Certified bond orders and charges of aniline in the extended Hubbard model

The molecule is C₆H₇N, with the SMILES Nc1ccccc1. Its seven heavy atoms, numbered in that order, have one π orbital each, and the seven bonds are 1–2–…–7 and 2–7. The Hamiltonian is H = −t Σ hᵢⱼ + Σ εᵢnᵢ + U Σ nᵢ↑nᵢ↓ + V Σ (nᵢ − zᵢ)(nⱼ − zⱼ), where hᵢⱼ = Σσ (c†ᵢσ cⱼσ + h.c.) hops along a bond. Here t = 1, U = 4 and V = 1.5 on the bonds, so energies are in units of t. The site energy εᵢ is −3.5 on nitrogen 1, and 0 elsewhere. The core charge zᵢ is 2 on atom 1, and 1 elsewhere.

Consider the lowest state of this finite lattice model with eight π electrons and total spin S = Sᶻ = 0, or the equal mixture if there are several. We bound its expectation values of 11 local operators X, such as h₃₄, n₁, n₄↑n₄↓ and S₃·S₄. A bond's order is ⟨hᵢⱼ⟩/2.

Bounds are rounded outwards (lower ones down, upper ones up, after a tiny safety margin that can shift even round values). Ratios and percentages come from the printed numbers.

The Hückel levels are −3.809, −1.921, −1, −0.877, 1, 1.073 and 2.033, so eight free electrons close a shell below a gap of 1.877. Atom by atom, the frontier orbitals are (0.21, −0.54, −0.34, 0.24, 0.56, 0.24, −0.34) at −0.877 and (0, 0, 0.50, −0.50, 0, 0.50, −0.50) at 1. A Lanczos vector of spin 0 over 1225 determinants shows that the lowest singlet has ⟨H⟩ ≤ −8.1616, against −7.4175 for the best determinant found, a correlation energy of 0.7441. So that singlet's ⟨X⟩ lies between the least and greatest values over all moments that obey its ceiling on ⟨H⟩, make ⟨A†B⟩ a positive semidefinite matrix, and have ⟨A†Z⟩ = 0 for Z = Σnᵢ − 8 and the total Sᶻ and S⁺. They are also invariant under spin rotations and the symmetry (3↔7, 4↔6). A and B run over 1, cᵢσ, nᵢ, nᵢ↑nᵢ↓, cᵢ↑cᵢ↓ and the spins Sᵢ and the families below, together with adjoints, spin-rotated images and i ↔ j.

level | added | moments | ⟨H⟩ ≥ | room under the ceiling | room/correlation energy | seconds for all X
1 | nᵢ↓cᵢ↑ on the 7 atoms | 136 | −10.1161 | 1.9545 | 263% | 2.3
2 | c†c and cc on all 21 pairs (the D, Q and G conditions); Sᶻᵢcⱼ↑ + S⁻ᵢcⱼ↓ on the 7 bonds | 548 | −8.3169 | 0.1553 | 21% | 27
3 | nᵢcⱼ↑ on the 7 bonds; c†ⱼ↓cᵢ↑cᵢ↓ on the 7 bonds; Sᶻᵢcₖ↑ + S⁻ᵢcₖ↓ on the 8 pairs i, k two bonds apart | 1130 | −8.2595 | 0.0979 | 13% | 86
4 | stationarity conditions, ⟨[H, A†B]⟩ = 0, true of any eigenstate, for A and B of the form cᵢ↑ or nᵢ↓cᵢ↑ | 1149 | −8.2581 | 0.0965 | 13% | 91

Each end of each interval on ⟨X⟩ has its own verified certificate.

X | free electrons | level 1 | level 2 | level 3 | level 4 | symmetry-averaged trial state
h₁₂ | 0.433 | [−0.96, 1.83] | [0.23, 1.05] | [0.330, 0.970] | [0.561, 0.756] | 0.657
h₂₃ | 1.299 | [−0.05, 1.42] | [0.88, 1.30] | [0.942, 1.267] | [1.008, 1.210] | 1.141
h₃₄ | 1.339 | [0.01, 1.94] | [0.93, 1.46] | [0.997, 1.416] | [1.063, 1.350] | 1.228
h₄₅ | 1.330 | [0.07, 1.42] | [0.94, 1.34] | [1.000, 1.316] | [1.061, 1.271] | 1.199
h₃₄ − h₁₂ | 0.906 | [−1.04, 2.46] | [0.09, 1.04] | [0.191, 0.928] | [0.396, 0.711] | 0.571
n₁ | 1.955 | [0.97, 2.01] | [1.68, 1.99] | [1.732, 1.972] | [1.819, 1.912] | 1.886
n₄ | 0.998 | [0.35, 1.66] | [0.80, 1.20] | [0.844, 1.158] | [0.943, 1.058] | 0.998
n₁↑n₁↓ | 0.956 | [0.02, 1.01] | [0.68, 0.99] | [0.735, 0.973] | [0.820, 0.913] | 0.886
n₄↑n₄↓ | 0.249 | [−0.01, 0.73] | [0.06, 0.29] | [0.087, 0.268] | [0.129, 0.214] | 0.169
S₁·S₂ | −0.018 | [−0.61, 0.61] | [−0.122, 0.007] | [−0.099, 0.001] | [−0.065, −0.013] | −0.031
S₃·S₄ | −0.168 | [−0.68, 0.68] | [−0.40, −0.16] | [−0.365, −0.182] | [−0.346, −0.198] | −0.271

Level 2 proves that bond 3–4 has a higher order than 1–2. Level 3 proves that the interaction lowers ⟨S₃·S₄⟩. Level 4 proves that the interaction lowers ⟨n₄↑n₄↓⟩. Subtracting level 4's intervals of h₃₄ and h₁₂ would give [0.307, 0.789], 1.53 times as wide as bounding the difference itself. Stationarity narrows the intervals by 19% for S₃·S₄ up to 70% for h₁₂.

A worse trial state raises the ceiling. At level 3 the interval for h₁₂ then grows like this:

ceiling raised by | room | interval | width/√room
0 | 0.0979 | [0.330, 0.970] | 2.0
0.1 | 0.1979 | [0.178, 1.087] | 2.0
0.3 | 0.3979 | [−0.042, 1.244] | 2.0
1 | 1.0979 | [−0.542, 1.569] | 2.0

From the first row to the third, the width goes as the room to the power 0.50, near the ½ expected if the least energy at fixed ⟨X⟩ is quadratic in ⟨X⟩.